Certifying the spin gap of the nonatetraenyl radical in the Hubbard model

The molecule is C₉H₁₁, with the SMILES [CH2]C=CC=CC=CC=C. Its nine carbons, numbered in that order, have one π orbital each, and the eight bonds are 1–2–…–9. The Hamiltonian is H = −t Σ hᵢⱼ + U Σ nᵢ↑nᵢ↓, where hᵢⱼ = Σσ (c†ᵢσ cⱼσ + h.c.) hops along a bond. Here t = 1 and U = 1.5, so energies are in units of t.

For nine π electrons in this finite lattice model, E(S) is the lowest energy with total spin S. Which spin lies lowest, and by how much?

Bounds are rounded outwards (lower ones down, upper ones up). Gaps and percentages come from the rounded numbers.

The Hückel levels are ±1.902, ±1.618, ±1.176, ±0.618 and 0, so nine free electrons leave an open shell, with one in the orbital at 0. That level is spanned by |1⟩ − |3⟩ + |5⟩ − |7⟩ + |9⟩. Atoms 1, 3, 5, 7 and 9 form one sublattice, against four in the other, so Lieb's theorem gives S = 1/2, but not the size of the gap. The table has the first four of the five possible spins.

S | multiplets | free electrons | E(S) ≤ (numerical eigenvector)
1/2 | 8,820 | −10.63 | −7.743
3/2 | 5,760 | −9.39 | −6.816
5/2 | 1,215 | −7.04 | −5.055
7/2 | 80 | −3.80 | −2.689

The trial states suggest Δ = E(3/2) − E(1/2) ≈ 0.927, but a positive lower bound on Δ needs a lower bound on E(3/2) above −7.743. We minimize ⟨H⟩ over moments for which ⟨A†B⟩ is a positive semidefinite matrix, and verify the dual solution in interval arithmetic. The sector enters as ⟨A†Z⟩ = 0 for Z = Σnᵢ − 9 and the total Sᶻ − S and S⁺, which annihilate a multiplet's top state. Moments are averaged over particle–hole conjugation and the symmetry (1↔9, 2↔8, 3↔7, 4↔6). Rung 0 draws A and B from 1, cᵢσ, nᵢ, nᵢ↑nᵢ↓, cᵢ↑cᵢ↓ and the spins Sᵢ, and each later rung adds a family, all together with adjoints, spin-rotated images and i ↔ j.

rung | added | moments | seconds | E(1/2) ≥ | E(3/2) ≥ | Δ ≥ | Δ ≤
0 | – | 166 and 166 | 0.1 | −10.628 | −9.392 | −1.649 | 3.812
1 | nᵢ↓cᵢ↑ on the 9 atoms | 222 and 222 | 0.2 | −7.995 | −7.052 | 0.691 | 1.179
2 | Sᶻᵢcⱼ↑ + S⁻ᵢcⱼ↓ on the 8 bonds | 398 and 398 | 0.4 | −7.854 | −6.924 | 0.819 | 1.038
3 | Sᶻᵢcₖ↑ + S⁻ᵢcₖ↓ on the 7 pairs i, k two bonds apart | 636 and 636 | 1.2 | −7.814 | −6.911 | 0.832 | 0.998
4 | c†ᵢσ cⱼσ′ and cᵢσ cⱼσ′ on the 8 bonds | 863 and 863 | 2.3 | −7.808 | −6.901 | 0.842 | 0.992
5 | c†ⱼ↓cᵢ↑cᵢ↓ on the 8 bonds | 1180 and 1180 | 4.0 | −7.792 | −6.865 | 0.878 | 0.976
6 | nᵢcⱼ↑ on the 8 bonds | 1581 and 1581 | 11 | −7.774 | −6.847 | 0.896 | 0.958

Rung 1 is the first to prove Δ > 0, and the last bracket is 6.7% as wide as the expected gap. For the other spins, rung 1 without the condition on S⁺ gives E(S) ≥ −5.297 for all S ≥ 5/2. So the ground state is a doublet, and these bounds put every other spin at least 0.896 higher. The differences of each rung's two lower bounds, 0.943, 0.930, 0.903, 0.907, 0.927 and 0.927 from rung 1 on, are only estimates. At rung 6, a rotation-invariant mixture with only ⟨S²⟩ ≥ 15/4 has 756 moments and gives E(3/2) ≥ −7.488, a loss of 0.641. Keeping Sᶻ = 3/2 but dropping the condition on S⁺ gives −6.847, with no loss at these digits.

Some uncertified moments at rung 6, beside the symmetry-averaged trial states', are:

moment | S = 1/2, optimum | S = 1/2, trial | S = 3/2, optimum | S = 3/2, trial
⟨Sᶻ₁⟩ | 0.132 | 0.132 | 0.319 | 0.322
⟨Sᶻ₂⟩ | −0.031 | −0.036 | 0.039 | 0.031
⟨Sᶻ₃⟩ | 0.124 | 0.131 | 0.167 | 0.169
⟨Sᶻ₄⟩ | −0.037 | −0.043 | 0.188 | 0.195
⟨Sᶻ₅⟩ | 0.123 | 0.131 | 0.073 | 0.064
⟨h₁₂⟩ | 1.558 | 1.579 | 1.091 | 1.099
⟨h₂₃⟩ | 1.035 | 1.019 | 1.336 | 1.361
⟨h₃₄⟩ | 1.308 | 1.318 | 0.865 | 0.833
⟨h₄₅⟩ | 1.187 | 1.185 | 1.203 | 1.216
electrons per orbital at −1.176 | 1.952 | 1.953 | 1.908 | 1.933
electrons per orbital at −0.618 | 1.897 | 1.917 | 1.058 | 1.030
electrons per orbital at 0.000 | 1.000 | 1.000 | 1.000 | 1.000
electrons per orbital at 0.618 | 0.103 | 0.083 | 0.941 | 0.970
electrons per orbital at 1.176 | 0.048 | 0.047 | 0.092 | 0.067

For other values of U the first rungs give these lower bounds on Δ.

U | E(1/2) ≤ | E(3/2) ≤ | difference | rung 1 | rung 2 | rung 3 | rung 4 | rung 5 | rung 6
1 | −8.610 | −7.592 | 1.018 | 0.890 | 0.957 | 0.965 | 0.973 | 0.994 | 1.003
2 | −6.971 | −6.125 | 0.846 | 0.505 | 0.694 | 0.711 | 0.722 | 0.768 | 0.793
4 | −4.742 | −4.148 | 0.594 | 0.021 | 0.358 | 0.398 | 0.407 | 0.449 | 0.489
8 | −2.709 | −2.366 | 0.343 | −0.150 | 0.133 | 0.208 | 0.213 | 0.227 | 0.253
16 | −1.412 | −1.232 | 0.180 | −0.097 | 0.046 | 0.111 | 0.114 | 0.117 | 0.124